A one-dimensional cluster A₂BC with contact forces

The real line holds two bosons A of mass 1, one particle B of mass 3 and one particle C of mass 5. H = Σpᵢ²/2mᵢ + Σgᵢⱼδ(xᵢ − xⱼ) over six pairs (ħ = 1), where g(AA) = −1, g(AB) = −1, g(AC) = −1 and g(BC) = −1. Is A₂BC stable, and where is the bottom E of its spectrum?

Decimal bounds, including those on the margin of stability, are rounded outwards (lower ones down, upper ones up). Percentages come from the printed bounds.

A pair of reduced mass μ has the cusp exp(−κ|x|), with κ = −μg: κ(AA) = 1 × 1/2 = 1/2, κ(AB) = 1 × 3/4 = 3/4, κ(AC) = 1 × 5/6 = 5/6 and κ(BC) = 1 × 15/8 = 15/8. So A₂ is bound at −½ × 1/2 × 1 = −1/4, AB is bound at −½ × 3/4 × 1 = −3/8, AC is bound at −½ × 5/6 × 1 = −5/12 and BC is bound at −½ × 15/8 × 1 = −15/16.

Hall–Post: the internal kinetic energy is the sum of the pairs' relative ones with weights (mᵢ + mⱼ)/10, and each weight divides that pair's energy. That gives E ≥ −(1/4)/(1/5) − 2 × (3/8)/(2/5) − 2 × (5/12)/(3/5) − (15/16)/(4/5) = −3275/576 ≥ −5.6858.

Barta: E is at least the least Hψ/ψ of any positive ψ. The product ψ of the six cusps cancels every δ, and decays in each gap at the rate a = Σκ of the pairs spanning it. With vᵢ = −∂ᵢ ln ψ/mᵢ, the six orderings up to reflection have
ordering | a | v | Hψ/ψ = −Σ½mv² | probability
AABC | 25/12, 19/6, 85/24 | −25/12, −13/12, −1/8, 17/24 | −625/288 − 169/288 − 3/128 − 1445/1152 = −581/144 | 0.1804
AACB | 25/12, 19/6, 27/8 | −25/12, −13/12, −1/24, 9/8 | −625/288 − 169/288 − 5/1152 − 243/128 = −671/144 | 0.1893
ABAC | 25/12, 95/24, 85/24 | −25/12, −5/8, 5/12, 17/24 | −625/288 − 75/128 − 25/288 − 1445/1152 = −295/72 | 0.1443
ABCA | 25/12, 95/24, 25/12 | −25/12, −5/8, 3/8, 25/12 | −625/288 − 75/128 − 45/128 − 625/288 = −95/18 | 0.2454
ACAB | 25/12, 95/24, 27/8 | −25/12, −3/8, 7/12, 9/8 | −625/288 − 45/128 − 49/288 − 243/128 = −661/144 | 0.1515
BAAC | 27/8, 95/24, 85/24 | −9/8, −7/12, 5/12, 17/24 | −243/128 − 49/288 − 25/288 − 1445/1152 = −491/144 | 0.0891
The least value, in ABCA, proves E ≥ −95/18 ≥ −5.2778. The probabilities go as 1/Πa, and averaging with their unrounded values gives E ≤ −4.4955.

The v need not be a gradient. Squaring ∂ᵢ + mᵢvᵢ proves E ≥ −max Σ½mv² whenever the separation speeds of two neighbours, before and after their exchange, add up to at least −2g: 2 for AA, 2 for AB, 2 for AC and 2 for BC. The optimum rounds to this, with v reversed and negated in mirror images.
ordering | v | Σ½mv²
AABC | −2.17, −1.17, −0.15, 0.76 | 4.51665
AACB | −2.09, −1.09, −0.01, 1.08 | 4.52795
ABAC | −2.08, −0.72, 0.26, 0.79 | 4.53485
ABCA | −1.94, −0.62, 0.38, 1.85 | 4.53065
ACAB | −1.93, −0.42, 0.5, 1.18 | 4.51705
BAAC | −1.29, −0.65, 0.35, 0.84 | 4.53265
In ABCA, for instance, AB has 1.32 + 0.68 = 2 with BACA, BC has 1 + 1 = 2 with ACBA and CA has 1.47 + 0.53 = 2 with ABAC. Hence E ≥ −4.53485.

For an upper bound, let the rate in a gap depend freely on the two groups that it separates: a = 2 for A–ABC, 3.4 for B–A₂C, 3.7 for C–A₂B, 3.2 for A₂–BC and 4 for AB–AC.
ordering | probability, rounded to sum to 1 | v | Σ½mv² | contacts Σga
AABC | 0.1752 | −2, −1.2, −1/6, 0.74 | 4.131 | −2 − 3.2 − 3.7 = −8.9
AACB | 0.1906 | −2, −1.2, −0.04, 17/15 | 4.651 | −2 − 3.2 − 3.4 = −8.6
ABAC | 0.1401 | −2, −2/3, 0.3, 0.74 | 4.081 | −2 − 4 − 3.7 = −9.7
ABCA | 0.2592 | −2, −2/3, 0.4, 2 | 5.067 | −2 − 4 − 2 = −8
ACAB | 0.1525 | −2, −0.4, 0.6, 17/15 | 4.507 | −2 − 4 − 3.4 = −9.4
BAAC | 0.0824 | −17/15, −0.6, 0.3, 0.74 | 3.521 | −3.4 − 4 − 3.7 = −11.1
The unrounded entries give E ≤ −4.5067, and sums of 3, 8 and 24 such functions, with identical particles told apart and then symmetrized, give −4.5095, −4.5134 and −4.5150 (1.0 s).

Against E ≤ −4.5150, relative gaps are 26% for Hall–Post, 17% for Barta and 0.25% for the unrounded v, whose bound is −4.5264 (20 ms). Uncertified, the optimum's multipliers (and the trial state) give probability 0.282 (0.269) to ABCA, 0.195 (0.193) to AACB and 0.166 (0.171) to AABC, the trial state's three likeliest orderings, while ⟨δ⟩ is 1.09 (1.08) for AA, 1.38 (1.37) for AB, 1.44 (1.44) for AC and 2.33 (2.35) for BC.

The same bound on the fragments gives thresholds of at least −2.2562 for A + ABC, at least −1.4497 for B + A₂C, at least −1.3349 for C + A₂B, −19/16 for A₂ + BC and −19/24 for AB + AC. So A₂BC is stable, by at least 2.2588, or about 50% of |E|.